Bound states of a network with seven attractive vertices and one lead

The wires are AB, AJ, BC, CD, CF, DE, DG, EJ, EM, FH, FI, GJ, HK, IL, KL, KM, KN of length 1. A half-infinite lead starts at F. A continuous ψ has the energy ∫ψ′² + Σαψ(vertex)², with α = −2 at B, C, G, I and J; α = −1 at F and M; α = 0 at D and N; α = 1 at A, E, H, K and L. Count the levels λ = −κ² below the continuum, and bound them.

Bounds on λ and κ are rounded outwards (lower ones down, upper ones up), and for the supersolution κ coth κℓ is rounded down and κ/sinh κℓ up. Percentages and factors come from the printed bounds, and are rounded up.

For given vertex values, named after the vertices, the least energy is approached with ψ linear on the wires and nearly constant on the leads:

3A² + C² + 3D² + 4E² + 2F² + 3H² + J² + 5K² + 3L² + M² + N² − 2AB − 2AJ − 2BC − 2CD − 2CF − 2DE − 2DG − 2EJ − 2EM − 2FH − 2FI − 2GJ − 2HK − 2IL − 2KL − 2KM − 2KN
= (N − K)² + 3(A − B/3 − J/3)² − (1/3)(B + 3C + J)² + 3(H − F/3 − K/3)² + 3(L − I/3 − K/3)² − (1/3)(I + 3F + K)² + (14/3)(F − 3C/14 + K/7)² + (25/7)(K + C/25 − 7M/25)² + (18/25)(M + C/18 − 25E/18)² + (34/9)(C − 9D/34 + E/68 + 9J/34)² + (355/136)(E − 134D/355 − 138J/355)² + (839/355)(D − 355G/839 − 42J/839)² − (355/839)(G + 881J/355)² + (1044/355)J².

With three negative squares, there are exactly three negative levels.

Cutting every wire at its midpoint lowers all levels, and forcing ψ = 0 at a vertex's neighbours raises the lowest. Either way, each attractive vertex is left at the centre of a star, whose κ solves one equation.

vertex | cut star | pinned star
B, G, I | κ[2 tanh(κ/2)] = 2, κ ≤ 1.544 | unbound: Σ1/ℓ = 2 ≥ 2
C, J | κ[3 tanh(κ/2)] = 2, κ ≤ 1.223 | unbound: Σ1/ℓ = 3 ≥ 2
F | κ[1 + 3 tanh(κ/2)] = 1, κ ≤ 0.553 | unbound: Σ1/ℓ = 3 ≥ 1
M | κ[2 tanh(κ/2)] = 1, κ ≤ 1.044 | unbound: Σ1/ℓ = 2 ≥ 1

So λ₁ ≥ −2.39. No pinned star binds, though the network does.

For given vertex values, the least energy plus κ²∫ψ² is a quadratic form. Its matrix Q has the diagonal α + κ×(leads) + Σκ coth κℓ and the off-diagonals −κ/sinh κℓ. At κ = 1.12, (κ coth κℓ, κ/sinh κℓ) is (1.386, 0.818) for ℓ = 1. Rounded down and applied to (17, 50, 29, 17, 8, 9, 48, 3, 14, 28, 2, 4, 5, 2), Q gives

A: 3.772×17 − 0.818×(50 + 28) = 0.32
B: 0.772×50 − 0.818×(17 + 29) = 0.972
C: 2.158×29 − 0.818×(50 + 17 + 9) = 0.414
D: 4.158×17 − 0.818×(29 + 8 + 48) = 1.156
E: 5.158×8 − 0.818×(17 + 28 + 5) = 0.364
F: 4.278×9 − 0.818×(29 + 3 + 14) = 0.874
G: 0.772×48 − 0.818×(17 + 28) = 0.246
H: 3.772×3 − 0.818×(9 + 2) = 2.318
I: 0.772×14 − 0.818×(9 + 4) = 0.174
J: 2.158×28 − 0.818×(17 + 8 + 48) = 0.71
K: 6.544×2 − 0.818×(3 + 4 + 5 + 2) = 1.636
L: 3.772×4 − 0.818×(14 + 2) = 2
M: 1.772×5 − 0.818×(8 + 2) = 0.68
N: 1.386×2 − 0.818×2 = 1.136

Such a positive vector with no negative row (a supersolution) makes Q positive semidefinite, so λ₁ ≥ −1.2544. In general Q has one negative pivot for each level below −κ². Take the pivots from A to N.

At κ = 1.109 they are 3.76, 0.580, 0.978, 3.45, 4.94, 3.42, 0.548, 3.56, 0.548, 0.060, 6.29, 1.56, 0.202, 1.04, and at 1.108 the negative one is M's −0.88, so −1.2299 ≤ λ₁ ≤ −1.2276.
At κ = 0.943 they are 3.56, 0.350, −0.302, 6.32, 4.72, 5.27, 0.416, 3.41, 0.404, 0.262, 5.87, 0.191, 0.700, 0.972, and at 0.942 the negative ones are C's −0.31 and M's −0.023, so −0.8893 ≤ λ₂ ≤ −0.8873.
At κ = 0.841 they are 3.45, 0.221, −1.93, 4.09, 4.48, 3.89, 0.246, 3.24, 0.231, −1.60, 5.65, 0.104, 0.484, 0.113, and at 0.84 the negative ones are C's −1.9, J's −1.6 and N's −1.7, so −0.7073 ≤ λ₃ ≤ −0.7056.

Against those upper bounds, κ² of the deepest cut stars overstates the binding energies by at most 95%, a factor of 2.7 and a factor of 3.4, and the supersolution, with κ set just above the numerical ground state's, overstates the first by at most 2.2%.